NH₃⁹⁺ as a chain of two pairs: a two-sided bound from Temple's inequality, with the next level bounded by Sturmians

An electron moves around these fixed nuclei, with positions (x, y, z) in bohr:
  1: charge 7 at (0, 0, −0.003)
  2: charge 1 at (0, 0, 0.157)
  3: charge 1 at (0, 0, 0.397)
  4: charge 1 at (0, 0, 0.557)
E is the ground-state energy. In atomic units, without the constant repulsion between the nuclei, H = −∇²/2 + V, where V is the sum over the nuclei of −(charge)/(distance from the nucleus). Write Δ for ∇².
A variational calculation with many Gaussians gives E ≈ −33.992 (computed). It guides the search, but the proof does not rely on it. The task is to bound E from both sides, without a basis set. Proved bounds are rounded outwards at each step, and the window comes from the printed bounds.

Let E₁ be the next level among states that are even in x and y, as the lowest one is. On these states (H − E)(H − E₁) ≥ 0, as no level lies between. For a trial state with mean ⟨H⟩ < E₁ and variance σ² = ⟨H²⟩ − ⟨H⟩², that gives
  ⟨H⟩ − σ²/(E₁ − ⟨H⟩) ≤ E ≤ ⟨H⟩ (Temple's inequality).
E₁ may be replaced by a proved lower bound that is still above ⟨H⟩, but not by a variational estimate, which is too high. So first bound E₁ from below.

Let T = (k² − ∇²)/2. By the Birman–Schwinger principle, H has as many levels below −k²/2 as −kT⁻¹V has eigenvalues above k. For one nucleus of charge Z, that operator's eigenvalues are Z/n, and its eigenfunctions are the Sturmians of shell n, which are hydrogen-like orbitals that all have the exponent k. Keep the shells n ≤ N on each nucleus, and raise its other eigenvalues to Z/(N + 1). In the inner product ⟨f|T|g⟩, that gives
  −kT⁻¹V ≤ C + F,
where the number C is the sum of Z/(N + 1) over the nuclei, and F is the sum of Z(1/n − 1/(N + 1)) times the projection on each shell that is kept. F has finite rank, so its eigenvalues are those of a small matrix of the Sturmians' overlaps. These are polynomials times exponentials, such as (1 + kR) exp(−kR) for two 1s Sturmians a distance R apart. If C plus F's second largest eigenvalue on these states is at most k, then E₁ ≥ −k²/2. Here are the smallest such k, rounded up, as shells are added:
  N | size of the matrix | C | k | F's two largest eigenvalues | −k²/2, rounded down
  1 | 4 | 5.000 | 5.84 | 3.906, 0.835 | −17.1
  2 | 12 | 3.333 | 5.38 | 5.436, 2.039 | −14.5
One more step, not shown, raises the bound by less than 5% of its distance from the computed E, so it is not kept. At k = 5.38, the condition was verified in interval arithmetic, which proves E₁ ≥ −14.5.

Terms that are alike share a coefficient, and are written as sums:
  Σ is over all the nuclei
  Σ_A is over nucleus 1
  Σ_D is over nucleus 4
  Σ_K is over the pair (1, 2), 0.16 apart
  Σ_L is over the pair (3, 4), 0.16 apart
  Σ_M is over the pair (2, 3), 0.24 apart
Inside a sum, a is the electron's distance from the first nucleus and b from the second. So |∇a| = 1 and Δa = 2/a, and c = ∇a·∇b is the cosine of the angle between the directions to the two nuclei. Also r² = x² + y² + z².

Now take ψ = P, with P a combination of Slater-like functions, so that Hψ = VP − ΔP/2. The variance is the mean square of Hψ/ψ − ⟨H⟩, the deviation of the local energy. The tables of regions show where that is large, but do not steer the search. Each round scans a fixed list of functions, with exponents and constants sized from the variational calculation, skipping any that are nearly combinations of those in use. Of the candidates that do not raise ⟨H⟩ too far, it keeps the one that gives the least σ². The others shown are sampled afterwards, favouring a low σ² or ⟨H⟩ but leaving out near-ties with the one kept. These rounds are only computed, and the last state is then treated rigorously.

Using the computed E, draw an exponent at random near 0.9√(−2E), and round it. Start with equal orbitals on all the nuclei, P = Σ(exp(−7.8a)).
Then ⟨H⟩ ≈ −22.0 and σ² ≈ 890. Temple's correction is about 890/7.5 ≈ 120.

Round 1. The variance comes from these regions:
  region | probability | share of σ² | mean deviation there
  within 0.05 of nucleus 1 | 1% | 4% | −60
  within 0.05 of nucleus 2 | 1% | 17% | 80
  within 0.05 of nucleus 3 | 1% | 22% | 100
  within 0.05 of nucleus 4 | 1% | 26% | 120
  in between | 84% | 29% | −2
  over 0.3 from every nucleus | 12% | 2% | −10
Some of the candidates have these Laplacians:
  f = Σ_M((a + b) exp(−3.9a − 3.9b)), Δf = Σ_M((2/a − 7.8(a + b)/a + 2/b − 7.8(a + b)/b − 15.6(1 + c) + 30.42(1 + c)(a + b)) exp(−3.9a − 3.9b)).
  f = Σ_K(exp(−7.8a − 3.9b)), Δf = Σ_K((−15.6/a − 7.8/b + 15.21(5 + 4c)) exp(−7.8a − 3.9b)).
  f = Σ_L(exp(−7.8a)/(0.5 + b)), Δf = Σ_L((−15.6/(a(0.5 + b)) + 60.84/(0.5 + b) − 2/(b(0.5 + b)²) + 15.6c/(0.5 + b)² + 2/(0.5 + b)³) exp(−7.8a)).
  f = Σ_K(exp(−6.24a − 1.56b)), Δf = Σ_K((−12.48/a − 3.12/b + 2.4336(17 + 8c)) exp(−6.24a − 1.56b)).
With the coefficients that minimize σ² for each of the 90 candidates, the results include:
  function | its coefficient | ⟨H⟩ | σ²
  Σ_M((a + b) exp(−3.9a − 3.9b)) | 43 | −23.28 | 204
  Σ_K(exp(−7.8a − 3.9b)) | 9.0 | −29.22 | 603
  Σ_L(exp(−7.8a)/(0.5 + b)) | −0.38 | −24.61 | 805
  Σ_K(exp(−6.24a − 1.56b)) | 730 | −33.84 | 33.9
Keep Σ_K(exp(−6.24a − 1.56b)). Rounded, P = Σ(exp(−7.8a)) + 700 Σ_K(exp(−6.24a − 1.56b)).
Then ⟨H⟩ ≈ −33.8 and σ² ≈ 34. Temple's correction is about 34/19 ≈ 1.8.

Round 2. The variance comes from these regions:
  region | probability | share of σ² | mean deviation there
  within 0.05 of nucleus 1 | 4% | 44% | −13
  within 0.05 of nucleus 2 | 1% | 16% | 19
  within 0.05 of nucleus 3 | under 0.5% | 1% | −28
  over 0.3 from every nucleus | 12% | under 0.5% | within ±0.05
  elsewhere | 83% | 39% | 0.3
Some of the candidates have these Laplacians:
  f = Σ_K((a − b) exp(−7.8a)), Δf = Σ_K((2/a − 15.6(a − b)/a − 2/b + 15.6(c − 1) + 60.84(a − b)) exp(−7.8a)).
  f = exp(−7.8√(0.1 + r²)), Δf = (60.84r²/(0.1 + r²) + 7.8r²/((0.1 + r²)√(0.1 + r²)) − 23.4/√(0.1 + r²)) exp(−7.8√(0.1 + r²)).
  f = Σ_A(exp(−7.8a)), Δf = Σ_A((60.84 − 15.6/a) exp(−7.8a)).
  f = Σ_D(exp(−15a)), Δf = Σ_D((225 − 30/a) exp(−15a)).
  f = Σ_M((a² − b²) exp(−20a)), Δf = Σ_M((−120a + 40b²/a + 400a² − 400b² + 80bc) exp(−20a)).
With the coefficients that minimize σ² for each of the 89 candidates, the results include:
  function | its coefficient | ⟨H⟩ | σ²
  Σ_K((a − b) exp(−7.8a)) | −77 | −33.950 | 3.44
  exp(−7.8√(0.1 + r²)) | −130 | −33.809 | 32.3
  Σ_A(exp(−7.8a)) | 41 | −33.947 | 3.23
  Σ_D(exp(−15a)) | no gain (meaning under about 1%)
  Σ_M((a² − b²) exp(−20a)) | 43 | −33.886 | 26.0
Keep Σ_A(exp(−7.8a)). Rounded, P = Σ(exp(−7.8a)) + 50 Σ_K(exp(−6.24a − 1.56b)) + 40 Σ_A(exp(−7.8a)).
Then ⟨H⟩ ≈ −33.95 and σ² ≈ 3.3. Temple's correction is about 3.3/19 ≈ 0.17.
In one more round, the best candidate needs very large coefficients, so stop here.

For the last state kept, integration with interval arithmetic on boxes, with separate bounds at the nuclei and far away, gives −33.959 ≤ ⟨H⟩ ≤ −33.939 and σ² ≤ 3.29. Temple's correction is at most 3.29/19.4 ≤ 0.170, which proves −34.129 ≤ E ≤ −33.939, a window of 0.19.